A lower bound worked in full for diaminoacetylene (H₂NCCNH₂), (4e, 4o)

The model geometry is C2, with these bond lengths in Å: C1–N1, C2–N2 1.35; C1–C2 1.21; N1–H1, N2–H4 1.05; N1–H2, N2–H3 0.87. Angles: N1–C1–C2 180°, C1–C2–N2 180°, H1–N1–C1 113°, H2–N1–C1 121°. Dihedrals: H1–N1–N2–H3 −90°, H2–N1–N2–H3 116°, H4–N2–N1–H1 64°. H is the Coulomb Hamiltonian of 4 electrons in the 4 natural orbitals of a ¹A CASSCF/cc-pVDZ solution, with 13 inner orbitals (7 a, 6 b) kept full.

Orbitals (C2 labels; main atomic weights):
1 (b), 2 (a): π(C1–C2); C 2p 96%
3 (b), 4 (a): π*(C1–C2); C 2p 92%

With E_pq = Σ_σ a†_pσ a_qσ, and leaving out the constant energy of the nuclei and inner orbitals, H = Σ h_pq E_pq + ½ Σ (pq|rs)(E_pq E_rs − δ_qr E_ps). The integrals below, rounded to whole millihartrees (mEh), define this finite model, whose lower bounds say nothing about the continuum. Those not related to them by permutation symmetry are zero.
h₁₁ = −1710, h₂₂ = −1711, h₃₃ = −1325, h₄₄ = −1324, h₁₃ = 4, h₂₄ = −4
(11|11) = 484, (22|22) = 484, (33|33) = 526, (44|44) = 526, (11|22) = 445, (11|33) = 456, (11|44) = 489, (22|33) = 489, (22|44) = 456, (33|44) = 487
(12|12) = 23, (13|13) = 15, (14|14) = 135, (23|23) = 135, (24|24) = 14, (34|34) = 22
(11|13) = −2, (11|24) = 8, (12|14) = 19, (12|23) = −19, (12|34) = −16, (13|22) = −8, (13|24) = −14, (13|33) = −7, (13|44) = −2, (14|23) = −108, (14|34) = 9, (22|24) = 2, (23|34) = −8, (24|33) = 2, (24|44) = 8

Enclose its lowest singlet energy E by a trial state and a certificate short enough to check.

Energy bounds are rounded outwards (lower ones down, upper ones up), and floors on eigenvalues and the certificate's constant are rounded down. Gaps come from the printed energies.

The determinant Φ with occupations |2200⟩ has E₀ = 2h₁₁ + 2h₂₂ + (11|11) + (22|22) + 4(11|22) − 2(12|12) = −4140. These orthogonal functions have its spin:
E₃₂E₄₁Φ, with squared norm 4 and coupling to Φ −2(13|24) + 4(14|23) = −404
E₃₂²Φ/2, with coupling to Φ (23|23) = 135, lies −2h₂₂ + 2h₃₃ − (22|22) + (33|33) − 4(11|22) + 4(11|33) + 2(12|12) − 2(13|13) = 874 above it
E₄₁²Φ/2, with coupling to Φ (14|14) = 135
E₃₁²E₄₂²Φ/4, with coupling to Φ 0
On Φ and these, H − E₀ has the lower triangle [0; −404, 4500; 135, −400, 874; 135, −400, 0, 876; 0, −404, 135, 135, 1798]. The coefficients 1, 0.07, −0.12, −0.12, 0.03 give E ≤ −4140 − 62.6926/1.0493 ≤ −4199.74. Full CI, which is numerically exact, gives E ≤ −4201.519, so the correlation energy E₀ − E is 61.519 mEh.

On 4 electrons, H is a sum over pairs of K = (h + h′)/3 + v, where h and h′ act on the pair's two electrons and v is their repulsion. A singlet has on average 3 singlet and 3 triplet pairs. Each costs at least K's lowest eigenvalue for its spin (the D condition). The normalized pair 11 has 2×(−1710)/3 + 484 = −656.0, and 12 has (−1710 − 1711)/3 + 445 ± 23. Here are K's blocks, as rounded lower triangles, each with a floor on its eigenvalues that was proved by exact elimination.
Singlet 11, 13, 22, 24, 33, 44: [−656.0; −0.9, −540.7; 23.0, −26.9, −656.7; 26.9, −124.0, 0.9, −541.7; 15.0, −8.0, 135.0, −11.3, −357.3; 135.0, 12.7, 14.0, 9.4, 22.0, −356.7] ≥ −727.0
Singlet 12, 14, 23, 34: [−672.3; 25.7, −387.3; −25.7, −30.0, −388.0; −122.0, 8.3, −7.3, −374.0] ≥ −719.9
Triplet 12, 14, 23, 34: [−718.3; −12.3, −657.3; −12.3, −2.0, −658.0; 94.0, −9.7, −8.7, −418.0] ≥ −747.4
Triplet 13, 24: [−570.7; 92.0, −569.7] ≥ −662.3
So E ≥ −3×727.0 − 3×747.4 = −4423.2, a gap of 360% of the correlation energy.

Holes give the Q condition. The full shell has the Fock elements F₁₁ = −1710 + 484 + 2×445 − 23 + 2×456 − 15 + 2×489 − 135 = 1381, F₂₂ = −1711 + 484 + 2×445 − 23 + 2×489 − 135 + 2×456 − 14 = 1381, F₃₃ = −1325 + 526 + 2×456 − 15 + 2×489 − 135 + 2×487 − 22 = 1893, F₄₄ = −1324 + 526 + 2×489 − 135 + 2×456 − 14 + 2×487 − 22 = 1895, F₁₃ = −15 and F₂₄ = 15, and the energy tr(h + F) = 480. Its 4 holes have −F for h and the same repulsion, and form 3 singlet and 3 triplet pairs.
Singlet 11, 13, 22, 24, 33, 44: [−436.7; 4.2, −620.3; 23.0, −26.9, −436.7; 26.9, −124.0, −4.2, −622.0; 15.0, −2.8, 135.0, −11.3, −736.0; 135.0, 12.7, 14.0, 4.2, 22.0, −737.3] ≥ −801.6
Singlet 12, 14, 23, 34: [−452.7; 22.0, −468.0; −22.0, −30.0, −467.3; −122.0, 12.0, −11.0, −753.7] ≥ −798.8
Triplet 12, 14, 23, 34: [−498.7; −16.0, −738.0; −16.0, −2.0, −737.3; 94.0, −6.0, −5.0, −797.7] ≥ −824.9
Triplet 13, 24: [−650.3; 92.0, −650.0] ≥ −742.2
So E ≥ 480 − 3×801.6 − 3×824.9 = −4399.5, a gap of 322%.

Subtracting squares first does better. Let γ_pq = ⟨E_pq⟩ and Γ_pq,rs = Σ_στ ⟨a†_pσ a†_qτ a_sτ a_rσ⟩ = Γ_qp,sr = Γ_rs,pq in a real state, so that ⟨H⟩ = Σ h_pq γ_pq + ½ Σ (pr|qs) Γ_pq,rs. ‖B‖² is ⟨B†B⟩ summed over any spin components, and P†_pq = a†_p↑a†_q↓ + a†_q↑a†_p↓ (one term if p = q).
s₁ = ‖E₂₃ − 0.59E₁₄ + 0.21E₃₂ − 0.21E₄₁‖² = 0.0441γ₁₁ + 0.0441γ₂₂ + γ₃₃ + 0.3481γ₄₄ + 0.3922Γ₁₄,₄₁ + 1.0441Γ₂₃,₃₂ + 0.2478Γ₁₁,₄₄ − 0.6678Γ₁₂,₄₃ − 1.2682Γ₁₃,₄₂ + 0.42Γ₂₂,₃₃
s₂ = ‖P†₂₂ + 0.57P†₁₁ + 0.17P†₃₃ + 0.12P†₄₄‖² = 1.3682 − 0.3249γ₁₁ − γ₂₂ − 0.0289γ₃₃ − 0.0144γ₄₄ + 0.16245Γ₁₁,₁₁ + 0.5Γ₂₂,₂₂ + 0.01445Γ₃₃,₃₃ + 0.0072Γ₄₄,₄₄ + 0.57Γ₁₁,₂₂ + 0.0969Γ₁₁,₃₃ + 0.0684Γ₁₁,₄₄ + 0.17Γ₂₂,₃₃ + 0.12Γ₂₂,₄₄ + 0.0204Γ₃₃,₄₄
s₃ = ‖E₁₄ + 0.14E₄₁ − 0.12E₃₂ + 0.09E₁₂‖² = 0.0196γ₁₁ + 0.0225γ₂₂ + γ₄₄ + 0.18γ₂₄ + 0.0081Γ₁₂,₂₁ + 1.0196Γ₁₄,₄₁ + 0.0144Γ₂₃,₃₂ + 0.0252Γ₁₁,₂₄ + 0.28Γ₁₁,₄₄ − 0.0216Γ₁₂,₂₃ + 0.18Γ₁₂,₄₁ − 0.24Γ₁₂,₄₃ − 0.0336Γ₁₃,₄₂
s₄ = ‖P†₁₂ − 0.34P†₂₃ − 0.12P†₃₄ + 0.09P†₁₄‖² = 2.2762 − 1.0081γ₁₁ − 1.1156γ₂₂ − 0.13γ₃₃ − 0.0225γ₄₄ + 0.7016γ₁₃ − 0.2616γ₂₄ + Γ₁₂,₁₂ + Γ₁₂,₂₁ + 0.0081Γ₁₄,₁₄ + 0.0081Γ₁₄,₄₁ + 0.1156Γ₂₃,₂₃ + 0.1156Γ₂₃,₃₂ + 0.0144Γ₃₄,₃₄ + 0.0144Γ₃₄,₄₃ + 0.18Γ₁₂,₁₄ − 0.68Γ₁₂,₂₃ − 0.68Γ₁₂,₃₂ − 0.24Γ₁₂,₃₄ + 0.18Γ₁₂,₄₁ − 0.24Γ₁₂,₄₃ − 0.0612Γ₁₄,₂₃ − 0.0612Γ₁₄,₃₂ − 0.0216Γ₁₄,₃₄ − 0.0216Γ₁₄,₄₃ + 0.0816Γ₂₃,₃₄ + 0.0816Γ₂₃,₄₃
s₅ = ‖P†₁₁ − 0.58P†₂₂ + 0.12P†₄₄ − 0.04P†₃₃‖² = 1.3524 − γ₁₁ − 0.3364γ₂₂ − 0.0016γ₃₃ − 0.0144γ₄₄ + 0.5Γ₁₁,₁₁ + 0.1682Γ₂₂,₂₂ + 0.0008Γ₃₃,₃₃ + 0.0072Γ₄₄,₄₄ − 0.58Γ₁₁,₂₂ − 0.04Γ₁₁,₃₃ + 0.12Γ₁₁,₄₄ + 0.0232Γ₂₂,₃₃ − 0.0696Γ₂₂,₄₄ − 0.0048Γ₃₃,₄₄
s₆ = ‖P†₁₁ + 0.23P†₂₄ − 0.16P†₁₃ + 0.14P†₄₄‖² = 1.1766 − 1.0256γ₁₁ − 0.0529γ₂₂ − 0.0256γ₃₃ − 0.0725γ₄₄ + 0.32γ₁₃ − 0.0644γ₂₄ + 0.5Γ₁₁,₁₁ + 0.0256Γ₁₃,₁₃ + 0.0256Γ₁₃,₃₁ + 0.0529Γ₂₄,₂₄ + 0.0529Γ₂₄,₄₂ + 0.0098Γ₄₄,₄₄ − 0.32Γ₁₁,₁₃ + 0.46Γ₁₁,₂₄ + 0.14Γ₁₁,₄₄ − 0.0736Γ₁₃,₂₄ − 0.0736Γ₁₃,₄₂ − 0.0448Γ₁₃,₄₄ + 0.0644Γ₂₄,₄₄
s₇ = ‖P†₂₂ − 0.35P†₁₃ + 0.14P†₃₃‖² = 1.2646 − 0.1225γ₁₁ − γ₂₂ − 0.1421γ₃₃ + 0.098γ₁₃ + 0.1225Γ₁₃,₁₃ + 0.1225Γ₁₃,₃₁ + 0.5Γ₂₂,₂₂ + 0.0098Γ₃₃,₃₃ − 0.7Γ₁₃,₂₂ − 0.098Γ₁₃,₃₃ + 0.14Γ₂₂,₃₃
s₈ = ‖E₂₄ − 0.88E₁₃‖² = 0.7744γ₃₃ + γ₄₄ + 0.7744Γ₁₃,₃₁ + Γ₂₄,₄₂ − 1.76Γ₁₄,₃₂
s₉ = ‖E₁₃ + 0.88E₂₄‖² = γ₃₃ + 0.7744γ₄₄ + Γ₁₃,₃₁ + 0.7744Γ₂₄,₄₂ + 1.76Γ₁₄,₃₂

In ⟨H⟩ − 224.2s₁ − 64s₂ − 153s₃ − 53s₄ − 27s₅ − 76s₆ − 47.9s₇ − 43.9s₈ − 14.3s₉, these coefficients change:
constant: −1.3682×64 − 2.2762×53 − 1.3524×27 − 1.1766×76 − 1.2646×47.9 ≥ −394.72
γ₁₁: −1710 − 0.0441×224.2 + 0.3249×64 − 0.0196×153 + 1.0081×53 + 27 + 1.0256×76 + 0.1225×47.9 ≈ −1537.85
γ₂₂: −1711 − 0.0441×224.2 + 64 − 0.0225×153 + 1.1156×53 + 0.3364×27 + 0.0529×76 + 47.9 ≈ −1540.2
γ₃₃: −1325 − 224.2 + 0.0289×64 + 0.13×53 + 0.0016×27 + 0.0256×76 + 0.1421×47.9 − 0.7744×43.9 − 14.3 ≈ −1579.96
γ₄₄: −1324 − 0.3481×224.2 + 0.0144×64 − 153 + 0.0225×53 + 0.0144×27 + 0.0725×76 − 43.9 − 0.7744×14.3 ≈ −1602.01
γ₁₃: 8 − 0.7016×53 − 0.32×76 − 0.098×47.9 ≈ −58.2
γ₂₄: −8 − 0.18×153 + 0.2616×53 + 0.0644×76 ≈ −16.78
Γ₁₁,₁₁: 242 − 0.16245×64 − 0.5×27 − 0.5×76 ≈ 180.1
Γ₁₂,₁₂: 445 − 53 = 392
Γ₁₂,₂₁: 23 − 0.0081×153 − 53 ≈ −31.24
Γ₁₃,₁₃: 456 − 0.0256×76 − 0.1225×47.9 ≈ 448.19
Γ₁₃,₃₁: 15 − 0.0256×76 − 0.1225×47.9 − 0.7744×43.9 − 14.3 ≈ −41.11
Γ₁₄,₁₄: 489 − 0.0081×53 ≈ 488.57
Γ₁₄,₄₁: 135 − 0.3922×224.2 − 1.0196×153 − 0.0081×53 ≈ −109.36
Γ₂₂,₂₂: 242 − 0.5×64 − 0.1682×27 − 0.5×47.9 ≈ 181.51
Γ₂₃,₂₃: 489 − 0.1156×53 ≈ 482.87
Γ₂₃,₃₂: 135 − 1.0441×224.2 − 0.0144×153 − 0.1156×53 ≈ −107.42
Γ₂₄,₂₄: 456 − 0.0529×76 ≈ 451.98
Γ₂₄,₄₂: 14 − 0.0529×76 − 43.9 − 0.7744×14.3 ≈ −44.99
Γ₃₃,₃₃: 263 − 0.01445×64 − 0.0008×27 − 0.0098×47.9 ≈ 261.58
Γ₃₄,₃₄: 487 − 0.0144×53 ≈ 486.24
Γ₃₄,₄₃: 22 − 0.0144×53 ≈ 21.24
Γ₄₄,₄₄: 263 − 0.0072×64 − 0.0072×27 − 0.0098×76 = 261.6
Γ₁₁,₁₃: −4 + 0.32×76 = 20.32
Γ₁₁,₂₂: 23 − 0.57×64 + 0.58×27 = 2.18
Γ₁₁,₂₄: 38 − 0.0252×153 − 0.46×76 ≈ −0.82
Γ₁₁,₃₃: 15 − 0.0969×64 + 0.04×27 ≈ 9.88
Γ₁₁,₄₄: 135 − 0.2478×224.2 − 0.0684×64 − 0.28×153 − 0.12×27 − 0.14×76 ≈ 18.35
Γ₁₂,₁₄: 16 − 0.18×53 = 6.46
Γ₁₂,₂₃: −38 + 0.0216×153 + 0.68×53 ≈ 1.34
Γ₁₂,₃₂: −16 + 0.68×53 = 20.04
Γ₁₂,₃₄: −28 + 0.24×53 = −15.28
Γ₁₂,₄₁: 38 − 0.18×153 − 0.18×53 = 0.92
Γ₁₂,₄₃: −216 + 0.6678×224.2 + 0.24×153 + 0.24×53 ≈ −16.84
Γ₁₃,₂₂: −38 + 0.7×47.9 = −4.47
Γ₁₃,₂₄: −32 + 0.0736×76 ≈ −26.41
Γ₁₃,₃₃: −14 + 0.098×47.9 ≈ −9.31
Γ₁₃,₄₂: −216 + 1.2682×224.2 + 0.0336×153 + 0.0736×76 ≈ 79.06
Γ₁₃,₄₄: 18 + 0.0448×76 ≈ 21.4
Γ₁₄,₂₃: −32 + 0.0612×53 ≈ −28.76
Γ₁₄,₃₂: −28 + 0.0612×53 + 1.76×43.9 − 1.76×14.3 ≈ 27.34
Γ₁₄,₃₄: −4 + 0.0216×53 ≈ −2.86
Γ₁₄,₄₃: 18 + 0.0216×53 ≈ 19.14
Γ₂₂,₃₃: 135 − 0.42×224.2 − 0.17×64 − 0.0232×27 − 0.14×47.9 ≈ 22.62
Γ₂₂,₄₄: 14 − 0.12×64 + 0.0696×27 ≈ 8.2
Γ₂₃,₃₄: −16 − 0.0816×53 ≈ −20.32
Γ₂₃,₄₃: 4 − 0.0816×53 ≈ −0.32
Γ₂₄,₄₄: 16 − 0.0644×76 ≈ 11.11
Γ₃₃,₄₄: 22 − 0.0204×64 + 0.0048×27 ≈ 20.82
Sharing each, unrounded, among its equal moments gives new integrals, and a new K.
Singlet 11, 13, 22, 24, 33, 44: [−665.03; 0.65, −632.19; 2.18, −3.16, −663.78; −0.58, 26.33, −1.13, −640.42; 9.88, −20.30, 22.62, −11.31, −530.14; 18.35, 15.14, 8.20, 3.90, 20.82, −544.80] ≥ −668.15
Singlet 12, 14, 23, 34: [−665.26; 0.89, −667.41; 0.99, −0.71, −664.60; −16.06, −1.56, −13.12, −553.18] ≥ −668.15
Triplet 12, 14, 23, 34: [−602.78; −0.03, −448.69; 0.35, −28.05, −449.76; 0.78, −20.70, −7.20, −595.66] ≥ −602.96
Triplet 13, 24: [−549.97; −52.74, −550.43] ≥ −602.95
So E ≥ −394.72 − 3×668.15 − 3×602.96 = −4208.05, a gap of 11%, and with the short trial state −4208.05 ≤ E ≤ −4199.74.

What each square buys, with the weights optimized afresh each time:
square | E ≥ with those up to it | E ≥ with all but it
s₁ | −4306.9 | −4341.1
s₂ | −4274.8 | −4249.4
s₃ | −4262.1 | −4226.0
s₄ | −4257.9 | −4258.1
s₅ | −4227.7 | −4214.1
s₆ | −4218.8 | −4227.0
s₇ | −4213.6 | −4218.2
s₈ | −4209.6 | −4212.6
s₉ | −4207.4 | −4209.6

A semidefinite program over all squares of aa, a†a† and a†a (DQG) certifies −4203.269 (a gap of 2.8%, in 0.02 s). Adding T1 and T2′, the sums of two squares of cubic operators whose three-electron terms cancel, gives −4201.968 (a gap of 0.73%, in 0.04 s).